Two equal rooms joined by one door

The hard box 0 < x < 8, 0 < y < 3 has a thin hard wall at x = 4, open for 0 < y < 2. Bound the lowest levels of the continuum −∇².

Bounds, including those on the lowest level's shift, are rounded outwards (lower ones down, upper ones up). Gaps and the shift come from the printed numbers.

Without the wall, the first levels are 73π²/576 = 1.251 and 25π²/144 = 1.7135. With the door shut, the first is 25π²/144 = 1.7135. At energy E, the mode sin qy with q = mπ/3 has κ = √(q² − E), and with unit value at the wall and zero at both ends, its slope drops there by D = 2κ coth 4κ.

Weinstein's method lowers the levels by relaxing ψ = 0 on the wall to the single condition ∫gψ dy = 0. Take g = 6 on (2, 2.25) and 1 on (2.25, 3), so that G = ∫g sin qy dy = [6 cos(2q) − 5 cos(9q/4) − cos(3q)]/q. At E = 1.45:

m | κ | D | G | G²/D ≤
1 | 0.594455i | −1.241 | 1.466 | −1.731
2 | 1.7136 | 3.427 | −1.910 | 1.065
3 | 2.9017 | 5.803 | 1.103 | 0.210
4 | 4.012 | 8.024 | 0.239 | 0.008
5 | 5.096 | 10.19 | −1.057 | 0.110
6 | 6.167 | 12.33 | 0.796 | 0.052
7 | 7.231 | 14.46 | 0.209 | 0.004
8 | 8.291 | 16.58 | −1.074 | 0.070
9 | 9.348 | 18.70 | 1.118 | 0.067
10 | 10.403 | 20.81 | −0.382 | 0.008

The later terms add at most 0.084, for a total of at most −0.053. A negative total means that the constraint removes the one level below E, so λ₁ ≥ 1.45. From above, let ψ solve −∇²ψ = Eψ in each room. Across the door it is piecewise linear, with 0 at the ends and 1 at 1 and 1 at 1.5. Its transform is F = [sin(q) + 2 sin(3q/2) − 2 sin(2q)]/q². At E = 1.5:

m | κ | D | F | F²D ≤
1 | 0.6351i | −1.852 | 1.034 | −1.980
2 | 1.699 | 3.398 | 0.5923 | 1.193
3 | 2.893 | 5.786 | −0.2026 | 0.238
4 | 4.0057 | 8.011 | −0.148 | 0.176
5 | 5.091 | 10.18 | 0.1045 | 0.112
7 | 7.227 | 14.45 | −0.0533 | 0.042
8 | 8.288 | 16.58 | 0.037 | 0.023
9 | 9.345 | 18.69 | 0.023 | 0.010
10 | 10.40 | 20.80 | −0.024 | 0.012
11 | 11.454 | 22.91 | −0.009 | 0.002

The modes that the table skips have F = 0. The later terms add at most 0.026, for a total of at most −0.146. This has the sign of ∫|∇ψ|² − Eψ², so λ₁ ≤ 1.5. With several functions of each kind the sums become matrices, whose negative eigenvalues count the levels. The first row below starts afresh, with a constant g on each piece of wall and a single hat function in each door, and later rows subdivide these, most finely near the wall's tips. Levels that the first row already fixes to within 0.05% are left out.

functions g, ψ | λ₁ | λ₃ | λ₅ | λ₁'s gap/shift | time
1, 1 | 1.41 to 1.53 | 2.66 to 2.86 | 4.746 to 4.787 | 48% | 0.1 s
3, 3 | 1.455 to 1.479 | 2.725 to 2.769 | 4.747 to 4.784 | 9.7% | 0.1 s
6, 6 | 1.4630 to 1.4688 | 2.738 to 2.749 | 4.748 to 4.753 | 2.3% | 0.2 s
13, 13 | 1.46534 to 1.46586 | 2.742 to 2.744 | 4.748 to 4.749 | 0.21% | 0.2 s

The shift of λ₁ from the shut room is 0.2476 to 0.2482, and the table divides by the first. This shift is also the splitting from the lowest odd state, since that ignores the door.